Is there a gap in a qubit chain with the moves 0010 ↔ 1000, 0101 ↔ 1100 and 0110 ↔ 1010?

Each site of an infinite chain has the states |0⟩, |1⟩, and H = Σhᵢ, where hᵢ acts on 4 consecutive sites as P₁ + P₂ + P₃ + 2P₄, with orthogonal projectors on
P₁: |0010⟩ − |1000⟩
P₂: |0101⟩ + 2|1100⟩
P₃: |0110⟩ − |1010⟩
P₄: the span of |0000⟩, |1110⟩
Bound Δ, the infimum of the positive spectrum over all finite defects and domain walls between zero-energy states.

All bounds are rounded outwards (lower ones down, upper ones up). The percentage width comes from the printed bounds, as does the percentage after “at least”, which is rounded down.

The moves conserve the count N(1). Up to period 3, the repeating pattern on which no term acts is 1.

Upper bounds. H maps a finite defect in such patterns only to other shapes and positions of it, and any positive level among these is at least Δ. A search of hundreds of defects for low levels gave these examples:
- …111 0011101110 111…, …111 010111101110 111… and …111 0110111101110 111… form a closed class, which stays in place. On it 10H = [[68,4,0], [4,67,−5], [0,−5,65]]. Here the lowest level is 6.
- …111 001110 111…, …111 01011110 111… and …111 011011110 111… form a closed class, which stays in place. On it 10H = [[48,4,0], [4,47,−5], [0,−5,45]]. Here the lowest level is 4.
- …111 0 111… cannot move. On it H = 2.

On 5 sites, h₁+h₂ splits the strings on which it acts into connected classes:
00000: 4
00001 (and 3 more with this spectrum): 2
00010 01000 (and 2 more with this spectrum): [[1,−1], [−1,1]]/2, eigenvalues 0, 1
00100 10000: [[1,−1], [−1,5]]/2, characteristic polynomial x² − 3x + 1, eigenvalues (3 − √5)/2, (3 + √5)/2
00101 01100 10001 10100 (and 1 more with this spectrum): [[7,4,−5,0], [4,13,0,−5], [−5,0,5,0], [0,−5,0,5]]/10, characteristic polynomial x(x − 1)(2x² − 4x + 1), eigenvalues 0, (2 − √2)/2, 1, (2 + √2)/2
01101 10101 11100: [[5,−5,0], [−5,7,4], [0,4,28]]/10, characteristic polynomial 10x³ − 40x² + 33x − 2, eigenvalues 0.0658, 1.06, 2.88

On 7 sites, h₁+h₂+h₃+h₄ has these lowest classes:
0001011 0011001 0100011 0101001 1001001 1100001: [[7,4,−5,0,0,0], [4,13,0,−5,0,0], [−5,0,5,0,0,0], [0,−5,0,7,0,4], [0,0,0,0,5,−5], [0,0,0,4,−5,33]]/10, characteristic polynomial 100x⁶ − 700x⁵ + 1640x⁴ − 1620x³ + 681x² − 103x + 1, eigenvalues 0.0104, 0.347, 0.460, 1.02, …
the 13 strings connected to 0001101: eigenvalues 0.150, 0.180, 0.429, 0.471, …
the 12 strings connected to 0010110: eigenvalues 0.0948, 0.226, 0.461, 0.587, …
0011011 0101011 0111001 1001011 1011001 1100011 1101001: [[5,−5,0,0,0,0,0], [−5,9,4,0,0,4,0], [0,4,28,0,0,0,0], [0,0,0,7,4,−5,0], [0,0,0,4,13,0,−5], [0,4,0,−5,0,13,0], [0,0,0,0,−5,0,5]]/10, characteristic polynomial 250x⁷ − 2000x⁶ + 6065x⁵ − 8800x⁴ + 6290x³ − 2045x² + 252x − 8, eigenvalues 0.0476, 0.172, 0.452, 1.04, …
the 10 strings connected to 0101101: eigenvalues 0.103, 0.337, 0.872, 1.14, …
the 9 strings connected to 0101110: eigenvalues 0.202, 0.572, 1.01, 1.54, …
0110111 1010111 1110011 (and 1 more with this spectrum): [[5,−5,0], [−5,7,4], [0,4,28]]/10, characteristic polynomial 10x³ − 40x² + 33x − 2, eigenvalues 0.0658, 1.06, 2.88

Lower bounds. Let εₘ be the least nonzero level of m consecutive terms with open ends. Terms more than 3 apart commute, so their products are ≥ 0, and ‖h‖ ≤ 2. Squaring the block and adding its translates, as Knabe did, then gives Δ ≥ (mεₘ − 3² × 2)/(m − 3), which no length below makes positive. More flexibly, a semidefinite program makes Σᵢⱼhᵢhⱼ/(m − |i − j|) − γΣhᵢ/m + Y⊗1 − 1⊗Y ≥ 0 on the block, where Y acts on the excited states of m − 1 terms, within each class of strings that they connect. Over all translates Y cancels and only distant products are missing, so H² ≥ γH and Δ ≥ γ.
m | largest matrix | εₘ ≥ | in the class of | unknowns in Y | γ | seconds
4 | 13 | 0.0104 | 0001011 | 135 | fails (≈ −0.31) | 0.09
5 | 23 | 0.0104 | 00010111 | 472 | 0.241 | 0.5
6 | 45 | 0.0104 | 000101111 | 1666 | 0.548 | 3
7 | 83 | 0.0104 | 0001011111 | 5966 | 0.803 | 55
8 | 163 | 0.0104 | 00010111111 | – | not run | 0.3

What mattered at m = 6. Each version of that inequality is limited by a worst block state (uncertified), whose products at distance 0, 1, … add up to about the best γ, in units of its energy. With Y = 0 it has 55, 7, 38, ≈0, ≈0, ≈0% of its energy on successive terms, whereas Y forces equal shares.
version | % of its energy in the leading parts of h | products by distance | γ
Y = 0 | P₂: 57, P₄: 36, P₃: 6, P₁: 1 | 1.360, −0.219, −1.694, ≈0, ≈0, ≈0 | none
no products beyond distance 3 | P₃: 37, P₂: 32, P₁: 19, P₄: 12 | 1.1179, −0.3616, −0.3577, −0.3040 | 0.0946
full | P₃: 38, P₂: 34, P₄: 15, P₁: 13 | 1.151, −0.355, −0.256, −0.248, 0.183, 0.073 | 0.548

So 0.803 ≤ Δ ≤ 2, a width of 60% of the upper bound. The level ε₈ ≤ 0.0105, with 51, 19, 30, ≈0, ≈0, ≈0, ≈0, ≈0% of its energy on successive terms, lies at least 98% below Δ: the ends put it inside the bulk gap.